Casimir bounds for Fe₈ as a sulfide-bridged trigonal prism with both ends capped

Sites 1, 2, 5, 8 are Fe²⁺ (s = 2); sites 3, 4, 6, 7 are Fe³⁺ (s = 5/2). H = Σ J Sᵢ·Sⱼ over 15 bonds (model values, cm⁻¹):
J = 300 on 3–4, 6–7
J = 200 on 1–3, 1–4, 2–3, 2–4, 5–6, 5–7, 6–8, 7–8
J = 150 on 3–6, 4–7
J = 100 on 1–2, 5–8
J = 50 on 2–5
Bound E₀, the lowest of its 810,000 energies, by splitting H into solvable pieces.

Bounds, including those in the coupled state's steps, are rounded outwards (lower ones down, upper ones up). Gaps, the slack and its shares come from the printed numbers.

If H is a sum of pieces, E₀ is at least the sum of their lowest eigenvalues. S(A) sums the spins on the sites A, so S(A)² = Σ s(s+1) + 2Σ Sᵢ·Sⱼ. Two such spins of sizes a and b, coupled to c (written a ⊗ b → c), have S(A)·S(B) = [c(c+1) − a(a+1) − b(b+1)]/2. Images are under the 4 symmetries generated by (3 4)(6 7) and (1 8)(2 5)(3 6)(4 7).

Minimizing each bond, E₀ ≥ −2×100×2×(2 + 1) − 8×200×2×(5/2 + 1) − 50×2×(2 + 1) − 2×300×(5/2)×(5/2 + 1) − 2×150×(5/2)×(5/2 + 1) = −20575. That would need S₃·S(1,2,4,6) = −2×7 − 2×8.75 = −31.5, below its minimum −25.

A star is a site with some of its neighbours. A linear program shares the couplings among stars:
  25 S₂·S(1,3,4,5) ≥ −25×2×(9 + 1) = −500; likewise S₅·S(2,6,7,8)
  75 S₃·S(1,2,4,6) ≥ −75×(5/2)×(9 + 1) = −1875; likewise S₄·S(1,2,3,7), S₆·S(3,5,7,8) and S₇·S(4,5,6,8)
  50 S₁·S(2,3,4) ≥ −50×2×(7 + 1) = −800; likewise S₈·S(5,6,7)
  25 S₂·S(1,3,4) ≥ −25×2×(7 + 1) = −400; likewise S₅·S(6,7,8)
  75 S₃·S(1,2,4) ≥ −75×(5/2)×(13/2 + 1) = −1406.25; likewise S₄·S(1,2,3), S₆·S(5,7,8) and S₇·S(5,6,8)
Pairs in several pieces get their full J: 50 + 2×25 = 100 on 1–2; 2×75 + 50 = 200 on 1–3; 2×75 + 2×25 = 200 on 2–3; 2×25 = 50 on 2–5; 4×75 = 300 on 3–4; 2×75 = 150 on 3–6 (and pairs equivalent by symmetry). So E₀ ≥ −2×500 − 4×1875 − 2×800 − 2×400 − 4×1406.25 = −16525. No weights do better: ⟨Sᵢ·Sⱼ⟩ = −6 on 1–2, 5–8; −5 on 1–3, 1–4, 2–3, 2–4, 5–6, 5–7, 6–8, 7–8; −4 on 2–5; −8.75 on 3–4, 6–7; −6.25 on 3–6, 4–7 obeys all such inequalities at this energy. But it makes S(1,2,3,4)² = 29.5 + 2×(−6 − 4×5 − 8.75) = −40, below its minimum 0.

Adding triangles and tetrahedra:
  50 S(1,2,3,4)² ≥ 0; likewise S(5,6,7,8)²
  50 S(1,3,4)² ≥ 0; likewise S(6,7,8)²
  50 S(2,3,4)² ≥ 0; likewise S(5,6,7)²
  50 S₂·S₅ ≥ −50×2×(2 + 1) = −300
  150 S₃·S₆ ≥ −150×(5/2)×(5/2 + 1) = −1312.5; likewise S₄·S₇
Pairs in several pieces get their full J: 2×100 = 200 on 1–3, 2–3; 3×100 = 300 on 3–4 (and pairs equivalent by symmetry). Subtract the squares' s(s+1) terms, 400×6 + 600×8.75 = 7650. So E₀ ≥ −300 − 2×1312.5 − 7650 = −10575. Bicliques such as S(1,2)·S(3,4) gain nothing.

S(A)², S(B)² and S(A)·S(B) commute, so mixed pieces are solvable too, bonded or not:
  75 S₃·S(1,2,4,6) + 15.5 S(1,2,4,6)² is least at 5/2 ⊗ 6 → 7/2: 75×(−17.5) + 15.5×42 = −661.5 [4 images]
  69 S(1,2)·S(3,4) + 17 S(1,2)² + 57.5 S(3,4)² is least at 4 ⊗ 3 → 1: 69×(−15) + 17×20 + 57.5×12 = −5 [2 images]
  23 S₂·S(3,4,5) + 4.5 S(3,4,5)² is least at 2 ⊗ 5 → 3: 23×(−12) + 4.5×30 = −141 [2 images]
  −3 S₃·S(5,7,8) + S(5,7,8)² is least at 5/2 ⊗ 7/2 → 6: −3×8.75 + 15.75 = −10.5 [4 images]
  −37 S₂·S(6,7) + 13 S(6,7)² is least at 2 ⊗ 2 → 4: −37×4 + 13×6 = −70 [2 images]
  −28 S₃·S(7,8) + 11.5 S(7,8)² is least at 5/2 ⊗ 5/2 → 5: −28×6.25 + 11.5×8.75 = −74.375 [4 images]
  4 S₂·S₅ ≥ −4×2×(2 + 1) = −24
Pairs in several pieces get their full J: 34 + 2×31 + 2×2 = 100 on 1–2; 75 + 69 + 31 + 23 + 2 = 200 on 1–3, 2–3; 31 − 3 − 28 = 0 on 1–6; 2×23 + 4 = 50 on 2–5; 31 + 9 − 3 − 37 = 0 on 2–6; 115 + 2×75 + 26 + 9 = 300 on 3–4; 2×75 = 150 on 3–6; 2×31 − 2×3 − 2×28 = 0 on 3–7 (and pairs equivalent by symmetry). Subtract the squares' s(s+1) terms, 474×8.75 + 255×6 = 5677.5. So E₀ ≥ −4×661.5 − 2×5 − 2×141 − 4×10.5 − 2×70 − 4×74.375 − 24 − 5677.5 = −9119.

Any state's mean energy bounds E₀ from above. A collinear state with 2, 4, 6, 8 down frustrates 1–3, 2–4, 5–7, 6–8 and gives −2×1875 − 4×1000 − 2×937.5 − 2×400 − 200 + 4×1000 = −6625. In a coupled state Sᵢ acts as gᵢS(A) (projection theorem), with g = 1 at first. Joining A to B adds the energy K times the product S(A)·S(B), where K = Σ J gᵢgⱼ over the bonds between them:
  Align S(3,8) to 9/2: g = 4/9 for s = 2 and 5/9 for s = 5/2.
  Align S(4,5) to 9/2: g = 4/9 for s = 2 and 5/9 for s = 5/2.
  S₁ with S(3,8), 2 ⊗ 9/2 → 5/2: product (8.75 − 6 − 24.75)/2 = −11, K = 200×(5/9) = 1000/9, energy −11000/9; g scales by (6 − 11)/8.75 = −4/7 and 11/7.
  S(1,3,8) with S₇, 5/2 ⊗ 5/2 → 5: product (30 − 8.75 − 8.75)/2 = 6.25, K = 200×(44/63) = 8800/63, energy 55000/63; g scales by 1/2 and 1/2.
  S(1,3,7,8) with S₆, 5 ⊗ 5/2 → 5/2: product (8.75 − 30 − 8.75)/2 = −15, K = 150×(55/126) + 300×(1/2) + 200×(22/63) = 17975/63, energy −89875/21; g scales by (30 − 15)/8.75 = 12/7 and −5/7.
  S₂ with S(4,5), 2 ⊗ 9/2 → 5/2: product (8.75 − 6 − 24.75)/2 = −11, K = 200×(5/9) + 50×(4/9) = 400/3, energy −4400/3; g scales by (6 − 11)/8.75 = −4/7 and 11/7.
  S(1,3,6,7,8) with S(2,4,5), 5/2 ⊗ 5/2 → 0: product (0 − 8.75 − 8.75)/2 = −8.75, K > 226.94, energy < −1985.7.
So E₀ ≤ −11000/9 + 55000/63 − 89875/21 − 4400/3 − 1985.7 < −8081.3, with S = 0.

method | certified E₀ | relative gap to −8662.6
15 bonds | ≥ −20575.0 | 138%
+ 74 stars | ≥ −16525.0 | 91%
+ 10 triangles and tetrahedra | ≥ −10575.0 | 22%
+ 9 bicliques | ≥ −10575.0 | 22%
19 pieces as above | ≥ −9119.0 | 5.3%
best mixed pieces found (0.3 s) | ≥ −9112.0 | 5.2%
SDP, ⟨O†O⟩ ≥ 0 for O linear in the spins (11 moments, <0.1 s) | ≥ −10175.1 | 17%
SDP, O quadratic (135 moments, 0.3 s) | ≥ −8852.2 | 2.2%
collinear | ≤ −6625.0 | 24%
coupled | ≤ −8081.3 | 6.7%
matrix-product state (80 multiplets kept, S = 0, 2 s) | ≤ −8662.6 | 0

Uncertified ⟨Sᵢ·Sⱼ⟩, averaged over images, in the matrix-product state (coupled state in brackets): 3.89 (−3.05) on 1–2, −3.33 (−0.81) on 1–3, −3.24 (−0.81) on 2–3, −4.71 (−4.89) on 2–5, −3.22 (−6.61) on 3–4, −6.72 (−6.55) on 3–6. The last split's slack, −8662.6 + 9119 = 456.4, divides among its pieces by how far their means in that state (from unrounded correlations) exceed their minima:
piece | mean | minimum | share with images
75 S₃·S(1,2,4,6) + 15.5 S(1,2,4,6)² | −623.6 | −661.5 | 33%
69 S(1,2)·S(3,4) + 17 S(1,2)² + 57.5 S(3,4)² | 65 | −5 | 31%
−28 S₃·S(7,8) + 11.5 S(7,8)² | −51 | −74.375 | 20%
−37 S₂·S(6,7) + 13 S(6,7)² | −50 | −70 | 9%
23 S₂·S(3,4,5) + 4.5 S(3,4,5)² | −133.3 | −141 | 3%
−3 S₃·S(5,7,8) + S(5,7,8)² | −7.9 | −10.5 | 2%
4 S₂·S₅ | −18.8 | −24 | 1%
Rounding makes the shares total 99%.